A particle in a convex pentagon

The vertices are A(0, 0), B(2, 0), C(3, 2), D(1, 3) and E(0, 1). Bound the lowest eigenvalue λ of the continuum −∇² with hard walls.

Bounds are rounded outwards (lower ones down, upper ones up), and mean energies are rounded up. Gaps and errors come from the printed bounds.

Each side has a linear function d that vanishes on it, and a point's distance from it is d/|∇d|.

side | function | length | value at (3/2, 3/2) | length/distance
AB | d₁ = y | 2 | 3/2 | 4/3
BC | d₂ = y + 4 − 2x | √5 | 5/2 | 2
CD | d₃ = 7 − x − 2y | √5 | 5/2 | 2
DE | d₄ = 2x + 1 − y | √5 | 5/2 | 2
EA | d₅ = x | 1 | 3/2 | 2/3

The area is S = 6, the perimeter P = 9.7082, and the last column adds up to Q = 8.0000. As d₂ + d₄ = 5, the inradius is R ≤ 5/(√5 + √5) ≤ 1.119. With j = 2.4048255… the first zero of J₀, the classical inequalities for convex regions give:

name | inequality | bound
Hersch | λ ≥ (π/2R)² | 1.970
Makai | λ ≥ (πP/4S)² | 1.614
Faber–Krahn | λ ≥ πj²/S | 3.028
Pólya–Szegő | λ ≤ j²Q/2S | 3.856
Pólya | λ ≤ (πP/2S)² | 6.460

Next, |∇ψ|² = (1/5)(∂xψ + 2∂yψ)² + (1/5)(2∂xψ − ∂yψ)². The longest chords in these directions are (7/5)×(1, 2) (between A and (7/5, 14/5)) and 1×(2, −1) (between E and B). On a chord t×v, the squared derivative along v costs at least π²/t², so λ ≥ π²(5/49 + 1/5) ≥ 2.981.

Barta's bound is the infimum of −∇²φ/φ for a positive φ. With φ = d₁^0.7 d₂^0.6 d₃ d₄^0.9 d₅^0.1 that ratio is

0.21/d₁² + 1.2/d₂² + 0.45/d₄² + 0.09/d₅² − 0.84/(d₁d₂) + 2.8/(d₁d₃) + 1.26/(d₁d₄) + 5.4/(d₂d₄) + 0.24/(d₂d₅) + 0.2/(d₃d₅) − 0.36/(d₄d₅).

Exact Bernstein coefficients on 15 triangles show it to be at least 2.13. At (1.4, 1.5), where d = (1.5, 2.7, 2.6, 2.3, 1.4), it is 2.141. This bound is below Faber–Krahn's.

Crouzeix–Raviart elements prove λ₂ ≥ 7.22, so Temple's bound is mean − variance/(7.22 − mean). The trial states are d₁d₂d₃d₄d₅ times a polynomial. The mean energy and variance below belong to the polynomial that is best for Temple, and Rayleigh's upper bound has its own.

degree | terms | mean | variance | Temple | Rayleigh | gap/Rayleigh | time
0 | 1 | 3.590 | 3.10 | 2.736 | 3.590 | 24% | 7 ms
1 | 3 | 3.427 | 2.106 | 2.871 | 3.396 | 15% | 9 ms
2 | 6 | 3.573 | 1.99 | 3.027 | 3.377 | 10% | 10 ms
4 | 15 | 4.0931 | 2.5832 | 3.266 | 3.350 | 2.5% | 20 ms
6 | 28 | 4.088 | 2.46 | 3.302 | 3.345 | 1.3% | 30 ms
8 | 45 | 4.061 | 2.366 | 3.312 | 3.3424 | 0.91% | 50 ms

Lehmann–Goerisch with 401 quintic finite-element functions gives 3.340598 ≤ λ ≤ 3.340600. Measured from the latter, Temple's error at degree 8 is about 16 times Rayleigh's. At E, with 153.4°, ψ grows as r^1.17, but these polynomials as r².